Three electrons on a sphere around a monopole

Three electrons move on a continuous sphere of radius R = 2 bohr, pierced evenly by three flux quanta (all Landau levels, no Zeeman term). In units of R and ħ²/mR², and with kinetic momenta π, H = Σ½πᵢ² + ΣV over three pairs, with V = 2/r along the chord r. E is the lowest level with S = 1/2, L = 3/2.

Bounds are rounded outwards (lower ones down, upper ones up). Gaps come from the printed numbers.

Shells l = 3/2, 5/2, 7/2, 9/2, … have energies 0.75, 3.25, 6.75, 11.25, … This symmetry first occurs in the configuration (3/2)³, and has 1, 3, 4, 2, 1, 6, 1, … multiplets at kinetic energies 2.25, 4.75, 7.25, 8.25, 9.75, 10.75, 12.75, … So r ≤ 2 gives E ≥ 2.25 + 3 × 1 = 5.25.

In Legendre polynomials 1/r = ΣPₖ and r = 4/3 − (4/5)P₁ − (4/21)P₂ − (4/45)P₃ − … By exchange symmetry and angular momentum J, that state and the first of some other symmetries have these numbers of pairs.
pair | J | ⟨1/r⟩ = ⟨P₀⟩ + ⟨P₁⟩ + … | ⟨r⟩ | S = 1/2, L = 3/2 | S = 3/2, L = 3/2 | S = 1/2, L = 1/2 | S = 1/2, L = 5/2
(3/2)², antisymmetric | 0 | 1 − 3/5 + 1/5 − 1/35 = 4/7 | 16/9 | 5/4 | 1/2 | 0 | 0
(3/2)², antisymmetric | 2 | 1 − 3/25 − 3/25 − 1/175 = 132/175 | 2288/1575 | 1/4 | 5/2 | 3/2 | 3/2
(3/2)², symmetric | 1 | 1 − 11/25 + 1/25 + 3/175 = 108/175 | 176/105 | 9/20 | 0 | 3/2 | 7/10
(3/2)², symmetric | 3 | 1 + 9/25 + 1/25 + 1/1225 = 1716/1225 | 2288/2205 | 21/20 | 0 | 0 | 4/5
For S = 1/2, L = 3/2, first order is 2.25 + 2 × (0.7143 + 0.1886 + 0.2777 + 1.4709), so E ≤ 7.553. Bazley's V ≥ Π(ΠV⁻¹Π)⁻¹Π, with Π projecting on this configuration, puts 1/⟨r⟩ for ⟨1/r⟩, giving 2.25 + 2 × (0.7031 + 0.1721 + 0.2685 + 1.0119) ≈ 6.561, but the untouched levels start at 4.75, so only that much is proved.

Projecting V + c on all products under a kinetic cut leaves the others above cut − 3c. For example 1/(V + 9.4) ≈ 0.0894 − 0.0118P₁ − 0.00895P₂ − 0.00710P₃ − … Against Rayleigh–Ritz there, relative to the Coulomb shift 4.65:
cut | multiplets | c | lower | upper | gap | time
7.25 | 4 | 0.1 | 6.725 | 7.083 | 7.7% | 20 ms
10.75 | 11 | 1.2 | 6.826 | 6.950 | 2.7% | 50 ms
15.25 | 26 | 2.7 | 6.857 | 6.917 | 1.3% | 0.13 s
23.25 | 54 | 5.4 | 6.869 | 6.910 | 0.88% | 0.31 s
35.25 | 120 | 9.4 | 6.878 | 6.903 | 0.54% | 7.9 s (with set-up for all rows)
At the last cut c = 0 would give 6.864. Altogether 6.878 ≤ E ≤ 6.903. In the trial state's main configurations, the projected (and trial) state has weight 0.895 (0.883) in (3/2)³, 0.085 (0.093) in (3/2)²(5/2), 0.016 (0.018) in (3/2)(5/2)², 0.002 (0.002) in (3/2)(5/2)(7/2) and 0.002 (0.002) in (3/2)²(7/2), and its pairs average P₁ ≈ −0.279 (−0.281), P₂ ≈ 0.012 (0.007) and P₃ ≈ −0.011 (−0.011).

The same method encloses those other symmetries' lowest levels.
symmetry | first in | first order | lowest level | against E
S = 3/2, L = 3/2 | (3/2)³ | 2.25 + 2 × (0.2857 + 1.8857) ≈ 6.593 | [6.4721, 6.4737] | 0.4043 to 0.4309 below
S = 1/2, L = 1/2 | (3/2)³ | 2.25 + 2 × (1.1314 + 0.9257) ≈ 6.364 | [6.2957, 6.2979] | 0.5801 to 0.6073 below
S = 1/2, L = 5/2 | (3/2)³ | 2.25 + 2 × (1.1314 + 0.4320 + 1.1207) ≈ 7.618 | [6.977, 6.998] | 0.074 to 0.120 above